Ising model on the square bilayer, with J₁, J₁′, J₂, J₂′, J₃ and J₅

The infinite square bilayer consists of the integer points (x, y, z) with z = 0 or 1, with metric R² = x² + y² + z². Each site has a spin σ = ±1, and H = Σ J σᵢσⱼ, counting each pair once, with couplings labelled by symmetry class.

class | R² | example | pairs per site
1 | 1 | (0,0,0) to (1,0,0), Δz = 0 | 2
1′ | 1 | (0,0,0) to (0,0,1), Δz = ±1 | 1/2
2 | 2 | (0,0,0) to (1,0,1), Δz = ±1 | 2
2′ | 2 | (0,0,0) to (1,1,0), Δz = 0 | 2
3 | 3 | (0,0,0) to (1,1,1) | 2
5 | 5 | (0,0,0) to (2,1,0), Δz = 0 | 4

Bound the ground-state energy per site, E₀, for (J₁, J₁′, J₂, J₂′, J₃, J₅) = (−4, −3, −3, 2, 1, 1), (3, 1, −2, 1, 1, −1), (−5, 3, 5, 2, −2, 4), (4, 1, 1, 1, −1, −1) and (−10, 3, 7, 10, 7, −4).

With spatial averages C = ⟨σᵢσⱼ⟩, the energy per site is E = 2J₁C₁ + (1/2)J₁′C₁′ + 2J₂C₂ + 2J₂′C₂′ + 2J₃C₃ + 4J₅C₅. An inequality that holds in every state of a small cluster can be averaged over all the cluster's symmetry images. That makes it a linear constraint on these moments in any configuration, periodic or not. Below, a, b, c, … are the values on a cluster's sites, in order, and brackets give the classes of their pairs. Each step adds a constraint that the last optimum violates, and minimizes E again. The steps were picked from a wider search, with the final certificate known.

For (−4, −3, −3, 2, 1, 1), E = −8C₁ − (3/2)C₁′ − 6C₂ + 4C₂′ + 2C₃ + 4C₅. Term by term, E ≥ −51/2 at the moments (C₁, C₁′, C₂, C₂′, C₃, C₅) = (1, 1, 1, −1, −1, −1).
On the right triangle a (0,0,0), b (1,0,0), c (0,1,0) [ab, ac in class 1; bc in 2′], ⟨(b+c−a)²⟩ = 3 − 4C₁ + 2C₂′ ≥ 1, as the sum is odd, so L₁ = 1 − 2C₁ + C₂′ ≥ 0. It was −2 at the last optimum; now linear programming gives E ≥ −35/2 at (1, 1, 1, 1, −1, −1).
On the right triangle a (0,0,0), b (0,1,0), c (1,0,1) [ab in 1; ac in 2; bc in 3], (b+c−a)² ≥ 1 gives L₂ = 1 − C₁ − C₂ + C₃ ≥ 0. It was −2; now E ≥ −31/2 at (0, 1, 1, −1, 0, −1).
On (0,0,0), (2,1,0), (1,0,1) [ac in 2; bc in 3; ab in 5], (a+b−c)² ≥ 1 gives L₃ = 1 − C₂ − C₃ + C₅ ≥ 0. It was −1; now E ≥ −27/2 at (0, 1, 1/2, −1, −1/2, −1).
On (0,0,0), (2,1,0), (1,2,0) [bc in 2′; ab, ac in 5], (a+b+c)² ≥ 1 gives L₄ = 1 + C₂′ + 2C₅ ≥ 0. It was −2; now E ≥ −23/2 at (0, 1, 1, −1, 0, 0).
On (0,0,0), (1,0,0), (0,0,1) [ab in 1; ac in 1′; bc in 2], (a+b−c)² ≥ 1 gives L₅ = 1 + C₁ − C₁′ − C₂ ≥ 0. It was −1; now E ≥ −21/2 at (1/2, 1, 1/2, 0, 0, −1/2).
The certificate is E + 21/2 = (11/4)L₁ + (7/2)L₂ + (3/2)L₃ + (5/4)L₄ + L₅ + (1/2)(1 − C₁′), in which no term is negative. From above, a search of periodic cells suggests σ = −1 only where y ≡ 0, 1 mod 4 (8-site cell). Per cell 4 of 16, 0 of 4, 4 of 16, 8 of 16, 8 of 16 and 24 of 32 pairs are antiparallel, which matches the optimum, so E₀ = −21/2.
Relative to the ordering energy (a uniformly random configuration’s energy minus this one’s), 21/2, the gap went 143%, 67%, 48%, 29%, 9.5%, 0, and dropping one constraint reopens it to 48% (L₁), 67% (L₂), 29% (L₃), 21% (L₄) or 9.5% (L₅). For general couplings the multipliers are (6J₂′ − J₁ − J₂ − 2J₃ − 6J₅)/4 on L₁, (2J₃ + 2J₅ − J₁ − J₂ − 2J₂′)/2 on L₂, (2J₅ − J₁ − J₂ − 2J₂′ − 2J₃)/2 on L₃, (J₁ + J₂ + 2J₂′ + 2J₃ + 6J₅)/4 on L₄, J₁ − J₂ + 2J₂′ − 2J₅ on L₅ and (2J₂ + 4J₅ − 2J₁ − J₁′ − 4J₂′)/2 on (1 − C₁′). Varying J₂ alone, the proof holds for −7/2 ≤ J₂ ≤ −2.

For (3, 1, −2, 1, 1, −1), E = 6C₁ + (1/2)C₁′ − 4C₂ + 2C₂′ + 2C₃ − 4C₅. With L₁ to L₅, E ≥ −37/2 at (−1, −1, 1, −1, −1, 1).
On the sites of L₃, (b+c−a)² ≥ 1 gives L₆ = 1 − C₂ + C₃ − C₅ ≥ 0. It was −2; now E ≥ −29/2 at (−1, −1, 1, −1, 1, 1).
On the sites of L₁, (a+b+c)² ≥ 1 gives L₇ = 1 + 2C₁ + C₂′ ≥ 0. It was −2; now E ≥ −21/2 at (−1, −1, 1, 1, 1, 1).
On the sites of L₂, (a+b−c)² ≥ 1 gives L₈ = 1 + C₁ − C₂ − C₃ ≥ 0. It was −2; now E ≥ −17/2 at (−1, −1, 0, 1, 0, 1).
On (0,0,0), (1,0,0), (2,1,0) [ab in 1; bc in 2′; ac in 5], (a+b−c)² ≥ 1 gives L₉ = 1 + C₁ − C₂′ − C₅ ≥ 0. It was −2; now E ≥ −47/6 at (−1/3, −1, 1/3, −1/3, 1/3, 1).
On the sites of L₄, (b+c−a)² ≥ 1 gives L₁₀ = 1 + C₂′ − 2C₅ ≥ 0. It was −4/3; now E ≥ −15/2 at (−1/2, −1, 1/2, 0, 0, 1/2).
The certificate is E + 15/2 = 3L₆ + (9/4)L₇ + L₈ + (1/2)L₉ + (1/4)L₁₀ + (1/2)(1 + C₁′). Take σ = −1 only where 2x + y + 2z ≡ 0, 1 mod 4 (8-site cell). Per cell 12 of 16, 4 of 4, 4 of 16, 8 of 16, 8 of 16 and 8 of 32 pairs are antiparallel, which matches the optimum, so E₀ = −15/2.
Relative to the ordering energy, 15/2, the gap went 147%, 93%, 40%, 13%, 4.4%, 0, and dropping one constraint reopens it to 40% (L₆), 53% (L₇), 13% (L₈), 13% (L₉) or 4.4% (L₁₀). For general couplings the multipliers are J₃ − J₂ on L₆, (3J₁ + J₂ + 2J₂′ + 2J₃ + 2J₅)/4 on L₇, −J₂ − J₃ on L₈, (J₁ + J₂ − 2J₂′ − 2J₅)/2 on L₉, (J₂ + 2J₂′ − J₁ − 2J₃ − 6J₅)/4 on L₁₀ and J₁′/2 on (1 + C₁′). Varying J₅ alone, the proof holds for −11/2 ≤ J₅ ≤ −5/6. Above −5/6 the structure is beaten by σ = −1 only where x + y + z ≡ 0 mod 2 (4-site cell), with moments (−1, −1, 1, 1, −1, −1).

For (−5, 3, 5, 2, −2, 4), E = −10C₁ + (3/2)C₁′ + 10C₂ + 4C₂′ − 4C₃ + 16C₅. With L₁ to L₁₀, E ≥ −75/2 at (1, −1, −1, 1, 1, −1).
On the sites of L₂, (a−b+c)² ≥ 1 gives L₁₁ = 1 − C₁ + C₂ − C₃ ≥ 0. It was −2; now E ≥ −59/2 at (1, −1, −1, 1, −1, −1).
On the sites of L₉, (a−b+c)² ≥ 1 gives L₁₂ = 1 − C₁ − C₂′ + C₅ ≥ 0. It was −2; now E ≥ −45/2 at (1/2, −1, −1, 0, −1/2, −1/2).
On (1,0,0), (0,1,0), (0,0,1) [ac, bc in 2; ab in 2′], (a+b+c)² ≥ 1 gives L₁₃ = 1 + 2C₂ + C₂′ ≥ 0. It was −1; now E ≥ −39/2 at (1/2, −1, −1/2, 0, 0, −1/2).
The certificate is E + 39/2 = (1/2)L₁ + (11/2)L₄ + 4L₁₁ + 5L₁₂ + 3L₁₃ + (3/2)(1 + C₁′). Take σ = −1 only where y + 2z ≡ 0, 1 mod 4 (8-site cell). Per cell 4 of 16, 4 of 4, 12 of 16, 8 of 16, 8 of 16 and 24 of 32 pairs are antiparallel, which matches the optimum, so E₀ = −39/2.
Relative to the ordering energy, 39/2, the gap went 92%, 51%, 15%, 0, and dropping one constraint reopens it to 3.4% (L₁), 38% (L₄), 21% (L₁₁), 51% (L₁₂) or 15% (L₁₃). As C₃ = (1/4)L₁ − (1/4)L₄ − L₁₁ + (1/2)L₁₂ + (1/2)L₁₃, any configuration within ε of E₀ has −(1/4)ε ≤ C₃ ≤ (1/2)ε.

For (4, 1, 1, 1, −1, −1), E = 8C₁ + (1/2)C₁′ + 2C₂ + 2C₂′ − 2C₃ − 4C₅. With L₁ to L₁₃, E ≥ −19/2 at (−1/2, −1, −1/2, 0, 1, 1/2).
On the sites of L₃, (a−b+c)² ≥ 1 gives L₁₄ = 1 + C₂ − C₃ − C₅ ≥ 0. It was −1; now E ≥ −15/2 at (−1/2, −1, −1/2, 0, 0, 1/2).
On the sites of L₅, (a+b+c)² ≥ 1 gives L₁₅ = 1 + C₁ + C₁′ + C₂ ≥ 0. It was −1; now E ≥ −29/4 at (−1/2, −1/2, 0, 0, 1/2, 1/2).
On a (0,−1,0), b (0,0,0), c (2,0,0), d (0,1,0), e (1,0,1) [ab, bd in 1; be, ce in 2; ae, de in 3; ad, bc in a further class 4, with R² = 4; ac, cd in 5], ⟨(a+b−c+d−e)²⟩ = 5 + 4C₁ − 4C₃ − 4C₅ ≥ 1, so L₁₆ = 1 + C₁ − C₃ − C₅ ≥ 0. It was −1/2; now E ≥ −7 at (−1/2, 0, −1/2, 0, 0, 1/2).
On a (−1,−1,0), b (0,0,0), c (1,0,0), d (0,1,0), e (0,0,1) [bc, bd in 1; be in 1′; ce, de in 2; ab, cd in 2′; ae in 3; ac, ad in 5], ⟨(b+c+d+e−a)²⟩ = 5 + 4C₁ + 2C₁′ + 4C₂ − 2C₃ − 4C₅ ≥ 1, so L₁₇ = 2 + 2C₁ + C₁′ + 2C₂ − C₃ − 2C₅ ≥ 0. It was −1; now E ≥ −13/2 at (−1/2, 1, −1/2, 0, 0, 1/2).
The certificate is E + 13/2 = L₅ + (7/4)L₇ + (1/4)L₁₀ + (1/2)L₁₆ + (3/2)L₁₇. Take σ = −1 only where 2x + y ≡ 0, 1 mod 4 (8-site cell). Per cell 12 of 16, 0 of 4, 12 of 16, 8 of 16, 8 of 16 and 8 of 32 pairs are antiparallel, which matches the optimum, so E₀ = −13/2.
Relative to the ordering energy, 13/2, the gap went 46%, 15%, 12%, 7.7%, 0, and dropping one constraint reopens it to 54% (L₇), 5.1% (L₁₀), 3.8% (L₁₆) or 7.7% (L₁₇). Dropping just L₅ costs nothing. The simpler choice of σ = −1 only where x + y ≡ 0 mod 2 (4-site cell) has moments (−1, 1, −1, 1, 1, −1), so the certificate's nonzero term is L₁₀ = 4, and it lies (1/4)·4 = 1 above the lower bound.

For (−10, 3, 7, 10, 7, −4), E = −20C₁ + (3/2)C₁′ + 14C₂ + 20C₂′ + 14C₃ − 16C₅. With L₁ to L₁₇, E ≥ −91/2 at (1, −1, −1, 1, −1, 1).
The certificate is E + 91/2 = 10L₁ + 8L₁₀ + 2L₁₃ + (3/2)(1 + C₁′) + 10(1 + C₂) + 14(1 + C₃). Take σ = −1 only where z ≡ 1 mod 2 (2-site cell). Per cell 0 of 4, 1 of 1, 4 of 4, 0 of 4, 4 of 4 and 0 of 8 pairs are antiparallel, which matches the optimum, so E₀ = −91/2.
Relative to the ordering energy, 91/2, dropping one constraint reopens the gap to 5.5% (L₁₃). Dropping just L₁ or L₁₀ costs nothing. As C₁ = 1 − (1/2)L₁ + (1/2)L₁₃ − (1 + C₂), and C₁ ≤ 1 always, any configuration within ε of E₀ has 1 − (1/10)ε ≤ C₁ ≤ 1.

The searches whose results were kept took 0.9 s.